Temple's bound with a proved gap for a 10-site piece of the triangular lattice in the Hubbard model

The sites, with one orbital each, lie on a triangular grid:

 1   2   3   4
   5       6
 7   8   9  10

The 14 nearest-neighbour bonds are 1–2–3–4, 7–8–9–10, 1–5, 2–5, 3–6, 4–6, 5–7, 5–8, 6–9 and 6–10. The Hamiltonian is H = −t Σ hᵢⱼ + U Σ nᵢ↑nᵢ↓, where hᵢⱼ = Σσ (c†ᵢσ cⱼσ + h.c.) hops along a bond. Here t = 1 and U = 2, so energies are in units of t.

With five electrons and total spin 3/2, this finite lattice model has 1,848 multiplets, with energies E₀ ≤ E₁ ≤ …. We bound E₀ from both sides, using only products of the Hamiltonian with vectors.

Bounds are rounded outwards: lower ones (including Temple's ρ) down, and upper ones (the mean energies) up. Differences and percentages come from the printed numbers.

Temple's inequality says that a state with mean energy m and variance σ² gives E₀ ≥ m − σ²/(ρ − m), provided that m < ρ ≤ E₁. It follows from ⟨(H − E₀)(H − ρ)⟩ ≥ 0. A Ritz value for E₁ is an upper bound, so it can't serve as ρ. But the repulsion is positive, so no level Eⱼ falls as U grows, and at U = 0 all are known. The one-electron levels are −2.9354, −2.3028, −1.6180, −0.6180, 0.4626, 0.6180, 1.3028, 1.4728, 1.6180 and 2. Listing their occupations from the lowest up, the free quartets begin:

level | occupations | energy
E₀ | 2111 | −10.4096
E₁ | 1211 | −9.7770
E₂ | 21101 | −9.3290
E₃ | 211001 | −9.1736
E₄ | 1121 | −9.0922
E₅ | 12101 | −8.6964

The free E₁ gives ρ = −9.778, but at U = 2 the best trial state has m = −9.750339, which is above it. So start from E₂ ≥ −9.330 and raise U in steps, with the start and the steps planned from the numerical low spectrum up to the final U. Eⱼ ≥ x means that at most j levels lie below x, so finding i of them in a window under x leaves at most j − i below the window, there and at all larger U. Residuals verify each value to 10⁻⁴ (<0.01 s in all, without the planning).

U | known | eigenvalues found below that | conclusion
1.3 | E₂ ≥ −9.330 | −9.3364 | E₁ ≥ −9.337

So ρ = −9.337 is valid at U = 2. The trial states are Lanczos vectors grown from the free ground quartet, which has Σ⟨nᵢ↑nᵢ↓⟩ = 4×0.0247 + 4×0.0457 + 2×0.0577 = 0.3970, and so m ≈ −10.4096 + 2×0.3970. The tridiagonal matrix begins with −9.62, −2.08, −3.05, −3.48, −2.83 on its diagonal and 0.98, 1.76, 2.18, 2.62 beside it. Lehmann's bound is Temple's for the vector of the same Krylov space that makes it highest. Widths are shares of the 0.134 that m gains in all.

Lanczos steps | m ≥ E₀ | σ² | ρ − m | Temple | width | Lehmann | width
0 | −9.616 | 0.957 | 0.279 | −13.1 | 2600% | −13.1 | 2600%
1 | −9.7410 | 0.0496 | 0.4040 | −9.87 | 96% | −9.86 | 89%
2 | −9.7489 | 0.00594 | 0.4119 | −9.764 | 11% | −9.762 | 9.8%
3 | −9.7500 | 0.00134 | 0.4130 | −9.7533 | 2.5% | −9.7526 | 1.9%
4 | −9.75025 | 0.000325 | 0.41325 | −9.75104 | 0.59% | −9.75084 | 0.44%
6 | −9.750335 | 0.000022 | 0.413335 | −9.750389 | 0.040% | −9.750377 | 0.031%
8 | −9.750339 | 0.0000013 | 0.413339 | −9.750343 | 0.0030% | −9.750342 | 0.0022%

Taking E₀ ≈ −9.750339, after one step the upper bound is off by 0.0093 and Temple's by 0.12. The inequality allows the admixed states to sit at ρ, 0.413 above E₀, while their typical excitation energy σ²/(m − E₀) is 0.0496/0.0093 ≈ 5.3. The numerical E₁ ≈ −9.148 in place of ρ would narrow Temple's last bracket by a factor of 1.46. Temple's last bound is −9.750343, and Lehmann's best gives −9.750342 ≤ E₀ ≤ −9.750339. This quartet is nondegenerate, with the next at least 0.413339 higher.